Closed-walk bounds for the Γ-matrix Kitaev model on a bond-depleted simple cubic lattice, K = (1, 1, 1, 1)

Spins 3/2, each with five anticommuting Hermitian matrices Γ that square to 1, sit on an infinite simple cubic lattice with 1/3 of its bonds removed. Its 3D cell has four sites (A1, A2, B1, B2), and A1(1,0,0) is A1 shifted by (1,0,0) cells. Each cell's eight bonds form four symmetry classes:
class 1, K₁ = 1: A1–A1(1,0,0), A2–A2(1,0,0) (making chains)
class 2, K₂ = 1: B1–B2, B1–B2(0,−1,0) (making chains)
class 3, K₃ = 1: A1–A2, A1–A2(0,1,0) (making chains)
class 4, K₄ = 1: A1–B2(0,0,1), A2–B1 (making dimers)
A site uses a different Γ for each of its bonds in H = Σ K ΓᵢΓⱼ. Bound the ground-state energy per site, e, without assuming a flux sector.

Bounds are rounded outwards (lower ones down, upper ones up), and any percentage after “over” down. Gaps come from the printed bounds.

Kitaev's mapping turns H into free Majorana fermions with conserved bond signs uᵢⱼ = −uⱼᵢ = ±1. For the best signs, e = −⟨|ε|⟩/2, averaged over the eigenvalues ε of Mᵢⱼ = iKuᵢⱼ. Row sums show |ε| ≤ 5. The moments μₙ = ⟨εⁿ⟩ count closed walks, and odd loops cancel against their reverses. Let w₁, w₂, w₃, w₄ be the mean product of iu around these loops, from −1 (π flux) to 1:
w₁: A1–A2–A2(1,0,0)–A1(1,0,0), two squares a cell
w₂: A1–A2–A2(1,0,0)–A2(2,0,0)–A1(2,0,0)–A1(1,0,0), two hexagons a cell
w₃: A1–A2–A2(1,0,0)–A1(1,0,0)–A2(1,1,0)–A2(0,1,0), two hexagons a cell
w₄: A1–A2–B1–B2–B1(0,1,0)–A2(0,1,0), two hexagons a cell
With ΣK² = 5 at A1 and 3 at B1,
  μ₂ = 4
  μ₄ = 30 + 4w₁
  μ₆ = 280 + 96w₁ + 6w₂ + 6w₃ + 6w₄
  μ₈ = 2930 + 1728w₁ + 200w₂ + 200w₃ + 144w₄ + 144v
where −1 ≤ v ≤ 1 averages the 32 further loops a cell that 8 steps can trace.

Cauchy–Schwarz gives e ≥ −√μ₂/2 ≥ −1.0000. An even polynomial that touches t = |ε| from above at 3/2 and 3 uses more:
  8019 + 6075t² − 432t⁴ + 16t⁶ − 13122t = (2t − 3)²(t − 3)²(99 + 36t + 4t²) ≥ 0.
Averaging gives 13122⟨|ε|⟩ ≤ 23839 − 192w₁ + 96w₂ + 96w₃ + 96w₄, which is at most 24319, at w₁ = −1, w₂ = 1, w₃ = 1 and w₄ = 1. So e ≥ −24319/26244 > −0.9267.

For a trial sector, take u = 1 along each bond as listed, but −1 on A2–A2(1,0,0), B1–B2 and A1–A2, repeated in every cell. Then w₁ = −1, w₂ = 1, w₃ = 1 and w₄ = 1, and this sector has μ₄ = 26 and μ₆ = 202. Hölder's inequality gives e ≤ −√(μ₂³/μ₄)/2 ≤ −0.7844, and polynomials under |ε| of degree 8, 12 and 32 give −0.8618, −0.8854 and −0.9049. An uncertified band sum is −0.9063.

Any even polynomial above |ε| on [0, 5] bounds e from below once every loop is given its worst flux. A linear program picks one of each degree, and Sturm's theorem checks it. An entry keeps the bound of an earlier polynomial, of the same or a lower degree, where that is higher. The last two columns describe the uncertified optimum, and like the gap they use the loop relations.
degree | loop types | e ≥ | with loop relations | relative gap to −0.9049 | touches at t | w₁, w₂, w₃, w₄
2 | 0 | −1.0000 | −1.0000 | 11% | 2.0 | –
4 | 1 | −0.9733 | −0.9733 | 7.6% | 1.9, 5.0 | −1
6 | 4 | −0.9240 | −0.9240 | 2.1% | 1.3, 2.9 | −0.91, 1, 1, 1
8 | 12 | −0.9240 | −0.9210 | 1.8% | 1.2, 2.8, 5.0 | −1, 1, 1, 1
10 | 46 | −0.9240 | −0.9130 | 0.90% | 1.0, 2.4, 3.3 | −0.95, 1, 1, 1
12 | 210 | −0.9240 | −0.9115 | 0.73% | 1.0, 2.2, 3.1, 5.0 | −0.99, 1, 1, 1
The 11018 loop relations at degree 12 are among the linear inequalities that follow when two loops' signs fix that of a third.

The best lower bound is the table's entry for degree 12 with loop relations, from a separate polynomial that isn't printed. So −0.9115 ≤ e ≤ −0.9049. At degree 12 with the loop relations, w₁ ≥ −0.55 would force e ≥ −0.9048, so over 77% of those squares have π flux; and w₂ ≤ 0.3 would force e ≥ −0.9048, so over 65% of those hexagons have zero flux; and w₃ ≤ 0.24 would force e ≥ −0.9048, so over 62% of those hexagons have zero flux. Only w₁, w₂ and w₃ were tested in this way.